Two electrons on a 3-sphere, between two solvable couplings

Two electrons on the surface of a 3-sphere in ℝ⁴ have H = −½(∇₁² + ∇₂²) + V, with V = 11/r along the chord r, for unit radius. For a radius of 11 bohr the energy is E/121 hartree. E is the lowest level of symmetry ³Dᵉ, whose states are functions of r times x₁y₁ − x₂y₂.

Bounds are rounded outwards (lower ones down, upper ones up), and λ's fraction of the way between the solvable couplings is rounded down. Relative errors come from the printed numbers.

Write the state as f(r) times the free state with orbital momenta 0 and 2. On f, H = 4 + K + V, and means ⟨…⟩ have the weight r⁴(4 − r²)^(3/2) on [0, 2]. Here Krᵏ = ¼k(k + 8) rᵏ − k(k + 3) rᵏ⁻². With V = λ/r and ε = E − 4, f = Σcₖrᵏ needs k(k + 3)cₖ = λcₖ₋₁ + [¼(k − 2)(k + 6) − ε]cₖ₋₂, with c₀ = 1.

To end at degree 2 the series needs ε = 5, and then c₁ = (1/4)λ, c₂ = −1/2 + (1/40)λ² and c₃ = −(19/288)λ + (1/720)λ³. The largest zero of c₃, λ² = 95/2, λ ≈ 6.892024, gives the nodeless ground state f ≈ 1 + 1.723r + 0.6875r².

To end at degree 3 the series needs ε = 33/4, and then c₁ = (1/4)λ, c₂ = −33/40 + (1/40)λ², c₃ = −(31/240)λ + (1/720)λ³ and c₄ = 429/4480 − (101/13440)λ² + (1/20160)λ⁴. The largest zero of c₄, λ² = 303/4 + √(60921/16), λ ≈ 11.72414, gives likewise f ≈ 1 + 2.931r + 2.611r² + 0.7239r³.

ε(λ) is concave, being a minimum of linear functions, and λ = 11 lies at least 0.85014 of the way from 6.892024 to 11.72414, so ε ≥ 5 + 0.85014 × 13/4 ≥ 7.7629. The two exact states, used as trial states, give the tangents 5 + 4.107976 × 0.688674 ≤ 7.8291 and 33/4 − 0.72414 × 0.658852 ≤ 7.7729, whose slopes are their means of 1/r.

At λ = 11 itself, take ε = 7.67, the best from a scan, and stop at degree 3, working with exact coefficients and rounding only for display:
f ≈ 1 + 2.75r + 2.258r² + 0.55183r³
(K + V − 7.67)f ≈ 0.04131r² + 0.3201r³.
Both are positive, so Barta gives ε ≥ 7.67.
With 10.25 and degree 2:
f ≈ 1 + 2.75r + 2r²
(K + V − 10.25)f ≈ −10.50r².
Their signs differ everywhere, so the mean energy is lower and ε ≤ 10.25.

⟨Krᵏ⟩ = 0 and ⟨r⟩ = μ = (4096/945)/π ≈ 1.379680 give ⟨r²⟩ = 2, ⟨r³⟩ = (24/11)μ, ⟨r⁴⟩ = 14/3, ⟨r⁵⟩ = (768/143)μ and ⟨r⁶⟩ = 12. So Barta's unrounded f has ⟨f²⟩ ≈ 133.53, mean 7.67 + 0.1016576 and variance 0.000399. The series ends at degree 4 with one change of sign at λ ≈ 8.334, where the second level is therefore at least 12, and it rises with λ, so Temple subtracts 0.000399/(12 − 7.7716576).

Against the estimate ε ≈ 7.77159480 from 14 powers:
method | ε | relative error
chord | ≥ 7.7629 | 0.11%
series of degree 3 | ≥ 7.67 | 1.3%
Temple | ≥ 7.771563 | 0.00041%
better tangent | ≤ 7.7729 | 0.017%
series of degree 2 | ≤ 10.25 | 32%
mean of Barta's f | ≤ 7.771658 | 0.00081%
Hence 11.771563 ≤ E ≤ 11.771658.